A four-state model of the C3–C4 π bond order in pyridine-2-thione, bounded by hand

Pyridine-2-thione, C₅H₅NS, is the planar ring NH–C(S)–CH–CH–CH–CH, numbered 1 to 6 in that order, with S7 on C2. The ring atoms lie on a circle in the yz plane, with z pointing from its centre to N1 and numbers increasing from +z towards +y, and outside bonds are radial. It has N1–C2 = 1.38, C2–C3 = 1.44, C3–C4 = 1.37, C4–C5 = 1.43, C5–C6 = 1.37, C6–N1 = 1.36, C2–S7 = 1.68, N–H = 1.01 and C–H = 1.09 Å. Take the Coulomb Hamiltonian Ĥ of 8 π electrons (50 more are frozen) in 7 orbitals: π₁² π₂² π₃² π₄² of Hartree–Fock (RHF) in cc-pVDZ, and the 3 virtual π combinations closest to the STO-3G space. A is the C3–C4 π bond order, ½(u†v + v†u) summed over spin, for their atomic p_x orbitals u and v. Atomic orbitals are the valence STO-3G functions, projected on the active orbitals and Löwdin-orthogonalized.

Keep only the RHF determinant Φ and the normalized parts π₂² → π₅² of ĤΦ, π₂ → π₆ of AΦ and π₃² → π₆² of ĤΦ. In that order, rounding defines a finite model. With rows separated by semicolons, the energy above Φ's, in 0.01 Eh, is
H = [0, 6, 0, 6; 6, 74, 0, 0; 0, 0, 44, 0; 6, 0, 0, 80],
and A = 0.8056 + 0.01B, with
B = [0, 0, 17, 0; 0, −90, 0, 0; 17, 0, −27, 0; 0, 0, 0, −3].
Enclose ⟨B⟩ in the lowest eigenvector ψ of H, whose eigenvalue is E₀. Bounds are rounded outwards.

The bounds on s² and 2sΔ, and the second proof's energy U, are rounded up before they are used. Widths and the percentage come from the printed numbers.

Without its first row and column, H has Gershgorin discs that start at 74, 44 and 80. By interlacing, its second eigenvalue is at least β = 44. The discs of B give −90 ≤ B ≤ 17. A trial vector with mean energy U and variance σ² is within an angle of ψ whose sine s obeys s² ≤ σ²/(σ² + (β − U)²). If B has mean b and variance Δ² in it, splitting ψ along and across it gives b − 2sΔ − s²(b + 90) ≤ ⟨B⟩ ≤ b + 2sΔ + s²(17 − b).

Φ itself has U = b = 0, σ² = 6² + 6² = 72 and Δ² = 17² = 289. So s² ≤ 72/(72 + 44²) ≈ 0.0359, 2sΔ ≤ 6.45, and ⟨B⟩ lies in [−10, 8].

First-order perturbation theory gives (1, −6/74, 0/44, −6/80), and 20 times that rounds to v = (20, −2, 0, −2). Then v·v = 408, Hv = (−24, −28, 0, −40) and Bv = (0, 180, 340, 6), so U = −344/408 ≈ −0.84314, σ² = 2960/408 − U² ≈ 6.5440, b = −372/408 ≈ −0.912 and Δ² = 148036/408 − b² ≈ 362.0. So s² ≤ 6.5440/(6.5440 + 44.843²) ≈ 0.00325, 2sΔ ≤ 2.17, and ⟨B⟩ lies in [−3.4, 1.4].

Correcting each entry but the first by its residual over H_ii − U gives (20, −2 + 29.7/74.8, 0/44.8, −2 + 41.7/80.8), and 5 times that rounds to v = (100, −8, 0, −7). Then v·v = 10113, Hv = (−90, 8, 0, 40) and Bv = (0, 720, 1700, 21), so U = −9344/10113 ≈ −0.923959, σ² = 9764/10113 − U² ≈ 0.11179, b = −5907/10113 ≈ −0.584 and Δ² = 3408841/10113 − b² ≈ 336.7. So s² ≤ 0.11179/(0.11179 + 44.924²) ≈ 5.54×10⁻⁵, 2sΔ ≤ 0.274, and ⟨B⟩ lies in [−0.87, −0.30].

A second proof needs no gap. If H + λB − L is positive, its mean in ψ gives λ⟨B⟩ ≥ L − E₀ ≥ L − U, with U = −0.9239 from the last v. Each L is just under the lowest eigenvalue of H + λB, found numerically, at the best of 12 round λ of each sign. For λ = 0.02 and L = −0.94 that matrix is [0.94, 6, 0.34, 6; 6, 73.14, 0, 0; 0.34, 0, 44.4, 0; 6, 0, 0, 80.88]. Eliminating from the last row up, exactly but shown rounded, leaves [0.4949, 6, 0.34; 6, 73.14, 0; 0.34, 0, 44.4], then [0.49229, 6; 6, 73.14], and finally 0.49229 − 6²/73.14 ≈ 9×10⁻⁵. All pivots are positive, so ⟨B⟩ ≥ (−0.94 + 0.9239)/0.02 = −0.805.

For λ = −0.01 and L = −0.9202 that matrix is [0.9202, 6, −0.17, 6; 6, 75.8202, 0, 0; −0.17, 0, 45.1902, 0; 6, 0, 0, 80.9502]. Eliminating from the last row up, exactly but shown rounded, leaves [0.47548, 6, −0.17; 6, 75.8202, 0; −0.17, 0, 45.1902], then [0.47484, 6; 6, 75.8202], and finally 0.47484 − 6²/75.8202 ≈ 4×10⁻⁵. All pivots are positive, so ⟨B⟩ ≤ (−0.9202 + 0.9239)/(−0.01) = −0.37.

The second proof's interval is 1.3 times narrower than the first proof's best. Together they put ⟨B⟩ in [−0.805, −0.37], and this model's ⟨A⟩ in [0.79755, 0.8019]. Diagonalization (uncertified) gives E₀ = −0.9253, a second eigenvalue of 44.0 against β = 44, and ⟨B⟩ = −0.587, of whose size the width is 74%. With all ¹A′ states of these orbitals, ⟨A⟩ would be 0.773; the bounds cover neither the truncation nor the rounding.